One electron on the bare nuclei of C₃H₉FN₂ (SMILES CNC(F)NC)

The 15 nuclei of C₃H₉FN₂ are fixed by this idealized Z-matrix, in bohr and degrees:
C1
N2 C1 2.75
C3 N2 2.7 C1 112
F4 C3 2.55 N2 106 C1 −165
N5 C3 2.7 N2 107 C1 80
C6 N5 2.75 C3 111 N2 170
H7 C1 2.05 N2 109 C3 180
H8 C1 2.05 N2 112 C3 60
H9 C1 2.05 N2 112 C3 −65
H10 N2 1.9 C1 109 H7 60
H11 C3 2.05 N2 113 C1 −45
H12 N5 1.9 C3 105 N2 50
H13 C6 2.05 N5 112 C3 −60
H14 C6 2.05 N5 111 C3 60
H15 C6 2.05 N5 109 C3 180
One nonrelativistic electron in ℝ³ has H = −½Δ − Σ Zᵢ/rᵢ in atomic units. We enclose the deepest levels of this ion, C₃H₉FN₂⁴⁹⁺.

Bounds are rounded outwards (lower ones down, upper ones up). Percentages come from the printed numbers.

Near a nucleus Z, the other 14 attract by Φ + U₁ + U₂ + …, where the multipole Uₗ has the angular mean square (Mₗrˡ)²/(2l+1), so M₁ is the field. Its 1s level should be near e = −Z²/2 − Φ. Distances are shown rounded, but all sums use them unrounded.
C1: Φ = 7/2.75 + 6/4.52 + 9/6.65 + 7/5.60 + 6/8.15 + 3×1/2.05 + 1/3.82 + 1/4.88 + 1/6.05 + 1/9.24 + 1/8.53 + 1/9.36 ≈ 9.642, so e ≈ −27.642. The fields, 0.93 from N2, 0.29 from C3, 0.24 from H7, 0.24 from H8 and 10 more, combine to M₁ = 1.51; M₂ = 0.329 and M₃ = 0.227.
N2: Φ = 6/2.75 + 6/2.7 + 9/4.19 + 7/4.34 + 6/6.81 + 1/3.93 + 2×1/3.999 + 1/1.9 + 1/3.98 + 1/4.45 + 1/7.38 + 1/7.54 + 1/8.26 ≈ 11.191, so e ≈ −35.691. The fields, 0.82 from C3, 0.79 from C1, 0.51 from F4, 0.37 from N5 and 10 more, combine to M₁ = 1.43; M₂ = 0.449 and M₃ = 0.239.
C3: Φ = 6/4.52 + 2×7/2.7 + 9/2.55 + 6/4.49 + 1/6.27 + 1/5.06 + 1/5.14 + 1/3.76 + 1/2.05 + 1/3.68 + 1/5.03 + 1/5.001 + 1/6.25 ≈ 13.514, so e ≈ −31.514. The fields, 1.4 from F4, 0.96 from N2, 0.96 from N5, 0.30 from C6 and 10 more, combine to M₁ = 1.07; M₂ = 0.357 and M₃ = 0.405.
F4: Φ = 6/6.65 + 7/4.19 + 6/2.55 + 7/4.25 + 6/5.05 + 1/8.10 + 1/7.18 + 1/7.52 + 1/4.36 + 1/3.77 + 1/4.60 + 1/4.50 + 1/5.77 + 1/6.92 ≈ 9.408, so e ≈ −49.908. The fields, 0.92 from C3, 0.40 from N2, 0.39 from N5, 0.23 from C6 and 10 more, combine to M₁ = 2.00; M₂ = 0.472 and M₃ = 0.143.
N5: Φ = 6/5.60 + 7/4.34 + 6/2.7 + 9/4.25 + 6/2.75 + 1/7.32 + 1/6.56 + 1/5.18 + 1/5.95 + 2×1/3.98 + 1/1.9 + 1/3.999 + 1/3.93 ≈ 11.392, so e ≈ −35.892. The fields, 0.82 from C3, 0.79 from C6, 0.50 from F4, 0.37 from N2 and 10 more, combine to M₁ = 1.49; M₂ = 0.397 and M₃ = 0.231.
C6: Φ = 6/8.15 + 7/6.81 + 6/4.49 + 9/5.05 + 7/2.75 + 1/9.98 + 1/8.76 + 1/7.71 + 1/8.14 + 1/5.12 + 1/3.86 + 3×1/2.05 ≈ 9.811, so e ≈ −27.811. The fields, 0.93 from N5, 0.35 from F4, 0.30 from C3, 0.24 from H13 and 10 more, combine to M₁ = 1.57; M₂ = 0.330 and M₃ = 0.225.

Cutting space into disjoint balls and their exterior, with Neumann conditions, lowers every level. For a nucleus alone in a ball of radius d, the slopes of hydrogen's regular s and p solutions at Zd give floors, in units of Z²: F (d = 1.1) has its first two levels above −0.501×81 and −0.142×81; N (d = 0.8) has its first two levels above −0.503×49 and −0.181×49; C (d = 0.8) has its first two levels above −0.509×36 and −0.193×36; H (d = 0.5) has no level under −3.056. In C3's ball the others attract by at most Σ Z/(distance − 0.8) ≈ 6/3.72 + 2×7/1.9 + 9/1.75 + 6/3.69 + 1/5.47 + 1/4.26 + 1/4.34 + 1/2.96 + 1/1.25 + 1/2.88 + 1/4.23 + 1/4.20 + 1/5.45, which rounds up to 18.6. The exterior's potential is harmonic, so it is lowest on some ball's surface. For each ball, here are that attraction, the floors under its first two levels, and the floor under the potential on its surface.
ball | others | first | second | surface
C1 | 12.6 | −31.0 | −19.6 | −20.1
N2 | 14.8 | −39.5 | −23.7 | −23.6
C3 | 18.6 | −37.0 | −25.6 | −26.1
F4 | 13.4 | −54.0 | −25.0 | −21.6
N5 | 15.0 | −39.7 | −23.9 | −23.8
C6 | 12.8 | −31.2 | −19.8 | −20.3
H12 (the worst H) | 15.3 | −18.4 | – | −17.3
So at most 6 levels lie under ρ = −26.1, set by C3's surface, and the ground energy is at least −54, against −1250 for the united atom.

With that count, Temple's lower bound lies about σ²/(−26.1 − e) under the energy of a trial function with variance σ². A plain 1s has σ² ≈ M₁²/Z² + 9M₂²/2Z⁴ + 45M₃²/Z⁶. The factor 1 + Σ Uₗ(1/(lZ²) + r/((l+1)Z)), over l ≤ L, cancels those multipoles and gains about 9M₁²/4Z⁴ + 15M₂²/2Z⁶ + 525M₃²/8Z⁸.
C1: σ² ≈ 1.51²/36 + 0.329²/288 + 0.227²/1037 ≈ 0.064, and with every remainder bounded it is at most 0.065, costing 0.065/1.54 = 0.042. Polarizing gains 0.0040 + 1.7×10⁻⁵ + 2.0×10⁻⁶, and leaves σ² ≤ 0.00090, 0.00023, 0.00017 for L = 1, 2, 3.
N2: σ² ≈ 1.43²/49 + 0.449²/534 + 0.239²/2614 ≈ 0.042, and with every remainder bounded it is at most 0.043, costing 0.043/9.59 = 0.0045. Polarizing gains 0.0019 + 1.3×10⁻⁵ + 6.5×10⁻⁷, and leaves σ² ≤ 0.00049, 6.1×10⁻⁵, 3.3×10⁻⁵ for L = 1, 2, 3.
C3: σ² ≈ 1.07²/36 + 0.357²/288 + 0.405²/1037 ≈ 0.032, and with every remainder bounded it is at most 0.033, costing 0.033/5.41 = 0.0061. Polarizing gains 0.0020 + 2.0×10⁻⁵ + 6.4×10⁻⁶, and leaves σ² ≤ 0.00060, 0.00026, 6.0×10⁻⁵ for L = 1, 2, 3.
F4: σ² ≈ 2.00²/81 + 0.472²/1458 + 0.143²/11810 ≈ 0.050, and with every remainder bounded it is at most 0.050, costing 0.050/23.8 = 0.0021. Polarizing gains 0.0014 + 3.1×10⁻⁶ + 3.1×10⁻⁸, and leaves σ² ≤ 0.00023, 1.7×10⁻⁵, 1.5×10⁻⁵ for L = 1, 2, 3.
N5: σ² ≈ 1.49²/49 + 0.397²/534 + 0.231²/2614 ≈ 0.046, and with every remainder bounded it is at most 0.046, costing 0.046/9.79 = 0.0047. Polarizing gains 0.0021 + 1.0×10⁻⁵ + 6.1×10⁻⁷, and leaves σ² ≤ 0.00040, 6.4×10⁻⁵, 3.8×10⁻⁵ for L = 1, 2, 3.
C6: σ² ≈ 1.57²/36 + 0.330²/288 + 0.225²/1037 ≈ 0.069, and with every remainder bounded it is at most 0.070, costing 0.070/1.71 = 0.041. Polarizing gains 0.0043 + 1.8×10⁻⁵ + 2.0×10⁻⁶, and leaves σ² ≤ 0.00095, 0.00025, 0.00019 for L = 1, 2, 3.

Lehmann's method treats the 6 functions together: if (H−λ)(H−ρ) is negative on the span of m of them, m levels lie between λ and ρ. Terms between sites are bounded by Cauchy–Schwarz. This and Ritz's upper bounds take 1.2 s of interval arithmetic. The table has each level's enclosure without polarization, its widths before rounding as L grows, and the best enclosure.
level | near | L=0 | widths at L=1, 2, 3 | best | width/Φ
1 | F4 | [−49.9098, −49.9077] | 9×10⁻⁶, 6×10⁻⁷, 5×10⁻⁷ | [−49.9090754, −49.9090748] | 6×10⁻⁶%
2 | N5 | [−35.8971, −35.8924] | 4×10⁻⁵, 6×10⁻⁶, 3×10⁻⁶ | [−35.894517, −35.894512] | 4×10⁻⁵%
3 | N2 | [−35.6950, −35.6905] | 5×10⁻⁵, 6×10⁻⁶, 3×10⁻⁶ | [−35.692517, −35.692513] | 4×10⁻⁵%
4 | C3 | [−31.5201, −31.5139] | 0.0001, 5×10⁻⁵, 1×10⁻⁵ | [−31.51598, −31.51596] | 0.0001%
5 | C6 | [−27.852, −27.810] | 0.0005, 0.0001, 0.0001 | [−27.81525, −27.81514] | 0.001%
6 | C1 | [−27.684, −27.641] | 0.0006, 0.0001, 0.0001 | [−27.64588, −27.64578] | 0.001%

The N levels spread over at least 0.201, from N5 up to N2. The C levels spread over at least 3.87, from C3 up to C1. To more digits C6's e is in [−27.8108388, −27.8108387], so level 5 lies between 0.00430 and 0.00442 below it. The balls' −54 was 8.2% too low.